Weighted clusters for the spin-1/2 Heisenberg model on the pendant-spin lonsdaleite lattice, J = (1, 1, 1)

Spins 1/2 sit on the infinite lonsdaleite lattice with one extra site hanging from every site. Its 3D cell has eight sites (A1 to A4, B1 to B4), and A2(−1,0,0) is A2 shifted by (−1,0,0) cells. Each cell's twelve bonds form three symmetry classes:
class 1, J₁ = 1: A1–A2, A1–A2(−1,0,0), A1–A2(0,1,0), A3–A4, A3–A4(−1,0,0), A3–A4(0,1,0) (making sheets)
class 2, J₂ = 1: A1–A3, A2–A4(0,0,−1) (making dimers)
class 3, J₃ = 1: A1–B1, A2–B3, A3–B4, A4–B2 (to the pendant sites, making dimers)
H = Σ J Sᵢ·Sⱼ counts each bond once, with ħ = 1. Bound the ground-state energy per site, e.

Bounds are rounded outwards (lower ones down, upper ones up). Unless stated otherwise, gaps and percentages come from the printed numbers.

Let c₁, c₂, c₃ be the means of ⟨S·S⟩ over each class. Then e = 0.75 c₁ + 0.25 c₂ + 0.5 c₃. Adding angular momenta shows c₁ + c₂ + c₃ ≥ −5/4 on a three-arm star (A1, A2, A3, B1) and 2c₁ + c₃ ≥ −5/4 on a three-arm star (A1, A2, B1, A2(−1,0,0)). Multiplying by 0.25 and 0.25 and summing gives e ≥ −0.6250.

Any state bounds e from above. These repeat a unit along the given cell vectors, perhaps with commuting or disjoint gates on top, so that interval arithmetic can evaluate them on the infinite lattice.
optimized unit | repeated by | e ≤
eight unentangled spins | (1,0,0) (0,1,0) (0,0,1) | −0.375 + 10⁻⁶
eight spins with 12 commuting gates exp(−iθSᶻSᶻ), one a bond, in local axes | (1,0,0) (0,1,0) (0,0,1) | −0.4837
two 12-site clusters | (1,3,0) (1,0,0) (0,0,1) | −0.4666
one 16-site cluster joined by two 4-site gates | (1,2,0) (1,1,−1) (1,0,0) | −0.4850

For Anderson's cluster bound, spread one cell's total couplings, 6 for c₁, 2 for c₂ and 4 for c₃, over the matching terms in a cluster, to make an operator W. Averaged over its symmetry copies, ⟨W⟩ = 8e in the ground state, so e ≥ λ/8 for its lowest eigenvalue λ. The weights can be tuned, and other terms added with weights that cancel over equivalent places, since neither changes that average. These are six of 48 clusters tried with tuned weights, each the best trade-off of bound and simplicity in its size range, except III, picked as a weaker contrast:
I, A1 with its five neighbours: A1, A3, B1, A2, A2(−1,0,0), A2(0,1,0)
II, A1 with its five neighbours and two further sites: A1, A2, A3, A2(−1,0,0), A2(0,1,0), B1, B3(−1,0,0), B3(0,1,0)
III, a class-2 bond with its eight neighbours: A1, A3, B1, B4, A2, A4, A2(−1,0,0), A2(0,1,0), A4(−1,0,0), A4(0,1,0)
IV, A1 with its five neighbours and five further sites: A1, A2, A3, A2(−1,0,0), A2(0,1,0), B1, B3, B4, B3(−1,0,0), B3(0,1,0), A4
V, A1 with its five neighbours and seven further sites: A1, A3, B1, B4, A2, A2(−1,0,0), A2(0,1,0), B3, B3(−1,0,0), B3(0,1,0), A4, A4(−1,0,0), A4(0,1,0)
VI, a class-2 bond with its eight neighbours and six further sites: A1, A3, B1, B4, A2, A4, A2(−1,0,0), A2(0,1,0), A4(−1,0,0), A4(0,1,0), B2, B3, B2(−1,0,0), B2(0,1,0), B3(−1,0,0), B3(0,1,0)

The table has certified lower bounds on e, with the number of free weights in brackets. The gap is from a row's best bound to the best trial state's energy, relative to that energy's magnitude, 0.4850.
cluster | sites | bonds by class | equal weights | tuned weights | added pair terms | added four-site terms | gap | seconds
I | 6 | 3+1+1 | −0.5466 | none free | none free | none free | 13% | <0.1
II | 8 | 3+1+3 | −0.5940 | −0.5420 (2) | −0.5408 (7) | −0.5408 (44) | 12% | 0.3
III | 10 | 6+1+2 | −0.5439 | none free | none free | none free | 12% | <0.1
IV | 11 | 4+1+5 | −0.5984 | −0.5379 (5) | −0.5318 (21) | not run | 9.6% | 0.6
V | 13 | 6+1+5 | −0.5764 | −0.5316 (3) | −0.5249 (9) | −0.5249 (71) | 8.2% | 6
VI | 16 | 6+1+8 | −0.5775 | −0.5296 (1) | −0.5249 (2) | not run | 8.2% | 19
On V, tuned weights close 49% of the gap from −0.5764, added pair terms 7.3% and added four-site terms none. The 8 sites of II beat the 10 of III by 0.0031.

Number the sites of V from 1 to 13. Each row's terms share its weight evenly.
for | terms | equal weight | mean in a ground state of that W | tuned weight
c₁ | 1–5, 1–6, 1–7 | 3 | −0.231 | 4.4
c₁ | 2–11, 2–12, 2–13 | 3 | −0.343 | 1.6
c₂ | 1–2 | 2 | −0.359 | 2
c₃ | 1–3 | 0.8 | −0.416 | 2.3
c₃ | 2–4 | 0.8 | −0.297 | 1
c₃ | 5–8, 6–9, 7–10 | 2.4 | −0.667 | 0.7
Equal weights let c₃ be −0.667 on 5–8 but −0.297 on the equivalent 2–4. Tuning gives these two terms the weights 0.23 and 1.0, and both means become −0.465 in a mixture of the tuned W's lowest states. For total Sᶻ = 1/2, 3/2, 5/2, 7/2, 9/2, W's lowest levels are −4.2523, −4.2523, −4.0683, −3.8209, −3.5044, and no other sector goes below the least of them. With these rounded weights, interval Cholesky factorization proves W ≥ −4.2524, so e ≥ −0.5316.

That optimum still tells apart operators that the lattice makes equivalent. Added terms equalize the sets (a) and (b) in turn, each the best of up to four tried, using three of the six further free weights.
set | added terms | mean just before its turn | weight
(a) | S·S on 1–8, 1–9, 1–10 | 0.203 | −2.857
(a) | S·S on 3–5, 3–6, 3–7 | 0.230 | 1.883
(a) | S·S on 4–11, 4–12, 4–13 | 0.237 | 0.974
(b) | S·S on 5–6, 5–7, 6–7 | 0.229 | −0.495
(b) | S·S on 11–12, 11–13, 12–13 | 0.250 | 0.495
The six earlier weights are now 3.26, 2.74, 2, 2.042, 1.375, 0.583. With this rounding, W ≥ −4.1997, so e ≥ −0.5250, a gain of 0.0066. With unrounded weights, the two steps bring 84% and 16% of the gain. The table's −0.5249 comes from a separate certificate, with all nine free weights tuned to seven decimals.

The best lower bound is the table's entry for V with added pair terms, whose certificate isn't printed. So −0.5249 ≤ e ≤ −0.4850, which is 0.1100 to 0.1499 below the unentangled state's −0.375. Quantum Monte Carlo on 1152 sites at temperature 1/40 gives an uncertified −0.4952 ± 0.0001, 74% of the way from the lower bound to the upper.
uncertified mean | optimum of cluster V | best trial state | difference × coefficient in e
c₁ | −0.2971 | −0.2486 | 0.0364
c₂ | −0.2689 | −0.2678 | 0.0003
c₃ | −0.4695 | −0.4633 | 0.0031
The last column adds up to 0.0398, which differs from cluster V's gap of 0.0399 owing to rounding.

Retuning cluster V, without added terms, at other values of J₃ gives these bounds, beside its uncertified means:
J₃ | e ≥ | c₁ | c₂ | c₃
0.25 | −0.3967 | −0.37 | −0.37 | −0.25
0.5 | −0.4325 | −0.35 | −0.35 | −0.32
0.75 | −0.4776 | −0.33 | −0.33 | −0.40
1.25 | −0.5938 | −0.27 | −0.25 | −0.53
1.5 | −0.6636 | −0.23 | −0.21 | −0.59
2 | −0.8202 | −0.16 | −0.15 | −0.66
Used as a trial state at another J₃, the original ground state has energy e + (0.5 c₃)(J₃ − 1), which can't be below that row's bound. Since e ≤ −0.4850, J₃ = 2 gives c₃ ≥ (−0.8202 + 0.4850)/0.5 ≥ −0.671 and J₃ = 0.25 gives c₃ ≤ (−0.3967 + 0.4850)/(−0.375) ≤ −0.235.